Bazley's bounds for two electrons on a 3-sphere, with screened Coulomb repulsion

Two electrons on the surface of a 3-sphere in ℝ⁴ have H = −½(∇₁² + ∇₂²) + V, with V = 8/(r + r³) along the chord r, for unit radius. E is the lowest level of symmetry ¹Fᵉ, whose states are functions of r times (ζ₁z₂ − ζ₂z₁)(ζ₁² − ζ₂²), with ζ = x + iy.

Bounds are rounded outwards (lower ones down, upper ones up). Gaps come from the printed numbers.

Write the state as f(r) times the free state with orbital momenta 1 and 3. On f, H = 9 + K + V, and means ⟨…⟩ have the weight r⁶(4 − r²)^(5/2) on [0, 2]. Here Krᵏ = ¼k(k + 12) rᵏ − k(k + 5) rᵏ⁻², so Kr² = −14 + 7r² and Kr⁴ = −36r² + 16r⁴. ⟨Krᵏ⟩ = 0 and ⟨r⟩ = μ = (65536/15015)/π ≈ 1.389328 give ⟨r²⟩ = 2, ⟨r³⟩ = (32/15)μ, ⟨r⁴⟩ = 9/2, ⟨r⁵⟩ = (256/51)μ, ⟨r⁶⟩ = 11, ⟨r⁷⟩ = (4096/323)μ, ⟨r⁸⟩ = 143/5, ⟨r⁹⟩ = (32768/969)μ and ⟨r¹¹⟩ = (2097152/22287)μ.

K has eigenfunctions f₀ = 1, f₁ = 1 − (1/2)r² and f₂ = 1 − (8/7)r² + (2/7)r⁴, at 0, 7 and 16, and ⟨f₁²⟩ = ⟨1 − r² + (1/4)r⁴⟩ = 1 − 2 + 9/8 = 1/8 and ⟨f₂²⟩ = ⟨1 − (16/7)r² + (92/49)r⁴ − (32/49)r⁶ + (4/49)r⁸⟩ = 1 − 32/7 + 414/49 − 352/49 + 572/245 = 1/35. If P projects on the first n, Schwarz's inequality gives Bazley's V ≥ P(PV⁻¹P)⁻¹P. K plus this smaller operator is an n × n matrix with all other levels untouched, so its levels are lower bounds. V⁻¹ = (r + r³)/8 needs
⟨f₀|r + r³|f₀⟩ = ⟨r + r³⟩ = μ + (32/15)μ = (47/15)μ
⟨f₀|r + r³|f₁⟩ = ⟨r + (1/2)r³ − (1/2)r⁵⟩ = μ + (16/15)μ − (128/51)μ = −(113/255)μ
⟨f₁|r + r³|f₁⟩ = ⟨r − (3/4)r⁵ + (1/4)r⁷⟩ = μ − (64/17)μ + (1024/323)μ = (131/323)μ
⟨f₀|r + r³|f₂⟩ = ⟨r − (1/7)r³ − (6/7)r⁵ + (2/7)r⁷⟩ = μ − (32/105)μ − (512/119)μ + (8192/2261)μ = (77/4845)μ
⟨f₁|r + r³|f₂⟩ = ⟨r − (9/14)r³ − (11/14)r⁵ + (5/7)r⁷ − (1/7)r⁹⟩ = μ − (48/35)μ − (1408/357)μ + (20480/2261)μ − (32768/6783)μ = −(999/11305)μ
⟨f₂|r + r³|f₂⟩ = ⟨r − (9/7)r³ − (20/49)r⁵ + (60/49)r⁷ − (4/7)r⁹ + (4/49)r¹¹⟩ = (171177/1820105)μ.
Normalized, V⁻¹ ≈ [[0.5442, −0.2177, 0.01633], [−0.2177, 0.5635, −0.2568], [0.01633, −0.2568, 0.5717]], which is inverted before rounding.
n = 1 gives the level 8/((47/15)μ) ≈ 1.838 < 7, so E − 9 ≥ 1.837.
For n = 2, inverting and adding K gives [[2.1736, 0.8397], [0.8397, 9.0991]], with lowest eigenvalue 5.63635 − √(3.46275² + 0.8397²) ≈ 2.073 < 16, so E − 9 ≥ 2.073.
For n = 3, inverting and adding K gives [[2.2474, 1.0549, 0.4097], [1.0549, 9.7267, 1.1947], [0.4097, 1.1947, 18.2743]], with lowest eigenvalue 2.098 < 27, so E − 9 ≥ 2.097.

Rayleigh–Ritz in the same functions gives upper bounds. Here are the bounds on E − 9, with gaps relative to V's shift of this level, about 2.10.
n | lower | upper | gap
1 | 1.837 | 2.276 | 21%
2 | 2.073 | 2.111 | 1.8%
4 | 2.1015 | 2.1030 | 0.071%
8 | 2.102714 | 2.102749 | 0.0017%
16 | 2.10274455 | 2.10274540 | 4.0×10⁻⁵%
32 | 2.102745330 | 2.102745348 | 8.6×10⁻⁷%
Even functions miss the cusp f′(0)/f(0) = 4/3. Inner projections and Rayleigh–Ritz on 6 powers of r, odd ones included (30 ms), give 2.102745336 ≤ E − 9 ≤ 2.102745349. Altogether 11.102745336 ≤ E ≤ 11.102745348.